Heat-bath dynamics of sequences of 5 letters with forbidden neighbours

Each site of an infinite chain holds one of a, b, c, d, e. There may be no string ae, bd, cc, cd, ce, db, dc, de, ea, ec or ed. All allowed configurations have equal weight. At rate 1 each site is redrawn given all the others. Bound the generator's gap Δ in equilibrium.

All bounds are rounded outwards (lower ones down, upper ones up). The percentage width comes from the printed bounds, as does the percentage after “at least”, which is rounded down.

Minus the generator is H = Σhᵢ, with projectors hᵢ = 1 − (conditional average over site i). In each context, with a dot for that site, the odds of a:b:c:d:e are
1:1:1:1:0 in a·a
1:1:1:0:0 in a·b b·a
1:1:0:0:0 in a·c b·c c·a c·b c·c
1:0:0:1:0 in a·d d·a d·d
1:1:1:0:1 in b·b
0:1:0:0:1 in b·e e·b e·e
Elsewhere its value is forced.
The moves connect all fillings of 3 or more sites, so only constants are invariant.

H² is H plus anticommutators, and only nearby ones can be negative. They obey {hᵢ,hⱼ} ≥ −c(hᵢ + hⱼ), with c the largest canonical correlation below 1 between the two sites, given the rest. The leading cases, one for each nonzero value:
context | joint weights | c²
a··a | [[1,1,1,1,0], [1,1,1,0,0], [1,1,0,0,0], [1,0,0,1,0], [0,0,0,0,0]] | 2304x³ − 976x² + 92x − 1 = 0, x = 0.292
a··b | [[1,1,1,0,0], [1,1,1,0,1], [1,1,0,0,0], [1,0,0,0,0], [0,0,0,0,0]] | (16x − 1)(9x − 1)(4x − 1) = 0, x = 1/4
a··c | [[1,1,0,0,0], [1,1,0,0,0], [1,1,0,0,0], [1,0,0,0,0], [0,0,0,0,0]] | 1/8
a··e | [[0,1,0,0,0], [0,1,0,0,1], [0,1,0,0,0], [0,0,0,0,0], [0,0,0,0,0]] | 1/3
So c ≤ 0.578: H² ≥ (1 − 2c)H has coefficient −0.156 and fails.

The transfer matrix on a, b, c, d, e is [[1,1,1,1,0], [1,1,1,0,1], [1,1,0,0,0], [1,0,0,1,0], [0,1,0,0,1]]. From (x² − x − 1)(x³ − 3x² − x + 2) = 0 its top eigenvalue is 3.115, with eigenvector (1, 1, 0.6421, 0.4728, 0.4728). Unrounded, these give P(aa) = 0.11227, P(ab) = 0.11227, P(ac) = 0.07209, P(ad) = 0.05309, P(ba) = 0.11227, P(bb) = 0.11227, P(bc) = 0.07209, P(be) = 0.05309, P(ca) = 0.07209, P(cb) = 0.07209, P(da) = 0.05309, P(dd) = 0.02510, P(eb) = 0.05309, P(ee) = 0.02510.

Upper bounds. A test function Σₓe^(ikx)uₓ gives Δ ≤ f/S, its Dirichlet form over its variance, per site. Below, [w] is 1 where the string w occurs and 0 elsewhere. For u = [d] − [e] at k = 0, f sums probability × rate × |change|² over one direction of each move that contributes: a(d→a)a 0.03604 × 1/4 × 1; a(d→a)d 0.01704 × 1/2 × 1; a(d→b)a 0.03604 × 1/4 × 1; a(d→c)a 0.03604 × 1/4 × 1; b(e→a)b 0.03604 × 1/4 × 1; b(e→b)b 0.03604 × 1/4 × 1; b(e→b)e 0.01704 × 1/2 × 1; b(e→c)b 0.03604 × 1/4 × 1; d(d→a) 0.02510 × 1/2 × 1; e(e→b) 0.02510 × 1/2 × 1. S is the Fourier sum of the covariances at all distances, and both come from unrounded values. The best few distinct bounds from each length of string, with k the best multiple of π/2 or π/3 for each u:
u | mean | covariance at distance 0, 1, … | k | S | f | Δ ≤
[d] | 0.0782 | 0.0721, 0.0190, 0.0100 | 0 | 0.1474 | 0.04811 | 0.327
[a] − [c] | 0.206 | 0.452, −0.0742, 0.0391 | π | 0.687 | 0.363 | 0.529
[a] − [e] | 0.272 | 0.354, 0.0636, 0.0525 | 0 | 0.674 | 0.243 | 0.361
[d] − [e] | 0 | 0.156, 0.0502, 0.0322 | 0 | 0.387 | 0.0962 | 0.249
[ad] | 0.0531 | 0.0503, −0.00282, 0.00265 | 0 | 0.05358 | 0.03106 | 0.580
[dd] | 0.0251 | 0.0245, 0.00743, 0.00196 | 0 | 0.0471 | 0.0332 | 0.705
Optimizing u on 2, 3, 4 sites (9, 30, 92 parameters, 0.06 s) gives Δ ≤ 0.1728, 0.1675, 0.1674 at k = 0.

Lower bounds. Let εₘ be the least nonzero level of m consecutive terms with the worst fixed boundary. Terms more than 1 apart commute, so their products are ≥ 0, and ‖h‖ ≤ 1. Squaring the block and adding its translates, as Knabe did, then gives Δ ≥ (mεₘ − 1)/(m − 1). Gosset and Mozgunov's weights j(m + 1 − j) on the terms give (35/32)(ε₅ − 1/7) at m = 5. A semidefinite program also finds a γ for which H² − γH splits into positive m-term pieces and positive distant products, so Δ ≥ γ.
m | largest matrix | εₘ ≥ | that boundary | Knabe | Gosset–Mozgunov | unknowns in the program | γ | seconds
2 | 11 | 0.4226 | a…e | none | none | 29 | fails (≈ −0.080) | 0.05
3 | 34 | 0.2928 | d…e | none | none | 398 | 0.154 | 0.2
4 | 104 | 0.2923 | a…a | 0.0564 | 0.109 | 4243 | 0.1648 | 15
5 | 322 | 0.2563 | a…b | 0.0703 | 0.124 | – | not run | 0.3

So 0.1648 ≤ Δ ≤ 0.1674, a width of 1.6% of the upper bound. The level ε₅ exceeds Δ by at least 53%.